A Delsarte–Yudin test of the axes through the roots of E₇ as a ground state of 1/r³ on ℝP⁶

N = 63 undirected axes in ℝ⁷ act as classical particles. Two at an angle θ have the distance r = sin θ. The energy E sums 1/r³ over all 1953 pairs, and E₀ is its minimum. The candidate is the axes through the roots of E₇, normalized.

Bounds are rounded outwards (lower ones down, upper ones up).

The Coxeter number is 18, so there are 7 × 18 roots. Each has its negative, 2 × 18 − 4 = 32 roots at 60°, as many at 120°, and the rest at 90°. Opposite points share an axis, so the counts at ± each inner product are added and halved.

With t = cos²θ, a pair has f(t) = 1/(1 − t)^(3/2). The zonal polynomials of ℝP⁶ are P₁ = (7t − 1)/6, P₂ = (33t² − 18t + 1)/16, P₃ = (143t³ − 143t² + 33t − 1)/32, … Decimals are calculated from unrounded values, and then rounded.
t | partners n | f | P₁ | P₂ | P₃
0 | 30 | 1 | −1/6 | 1/16 | −1/32
1/4 | 32 | 1.5396007 | 1/8 | −23/256 | 35/2048
So E/N = ½ Σ n f = 39.633611. The candidate's structure factors S_k = 1 + Σ n P_k are S₁ = 0, S₂ = 0, S₃ = 39/64, so it's a 2-design. Any configuration's S_k are sums of squares, and for h = Σ c_k P_k,
2E/N = 63c₀ − h(1) + Σ n (f − h) + Σ_(k≥1) c_k S_k.
A bound needs h ≤ f and c₁, c₂, … ≥ 0.

Equality needs h to touch f at each of the candidate's values of t, tangentially except at 0. That takes degree 2, which the design's strength covers. The divided differences of f at 0, 1/4, 1/4 are
order 0: 1, 1.5396007, 1.5396007
order 1: 2.1584029, 3.0792014
order 2: 3.6831943
Newton's products expand as
t = 1/7 + (6/7) P₁
t(t − 1/4) = 1/84 + (39/154) P₁ + (16/33) P₂
So h = 1.3521908 + 2.7828166 P₁ + 1.7857912 P₂. The slack f − h = t(t − 1/4)² f⁽³⁾(ξ)/6 is nonnegative, like every derivative of f.

Hence E₀/N ≥ (63c₀ − h(1))/2 ≈ (63 × 1.3521908 − 5.9207986)/2. Both slack sums vanish exactly on the candidate, so it is a ground state, and 39.63361 ≤ E₀/N ≤ 39.63362. Newton's products have no negative coefficient on P₁, P₂, …, so the proof works for every f with nonnegative derivatives: the candidate is universally optimal in Cohn and Kumar's sense.

Lower degrees give 38.1 (degree 1, contacts at 0.129).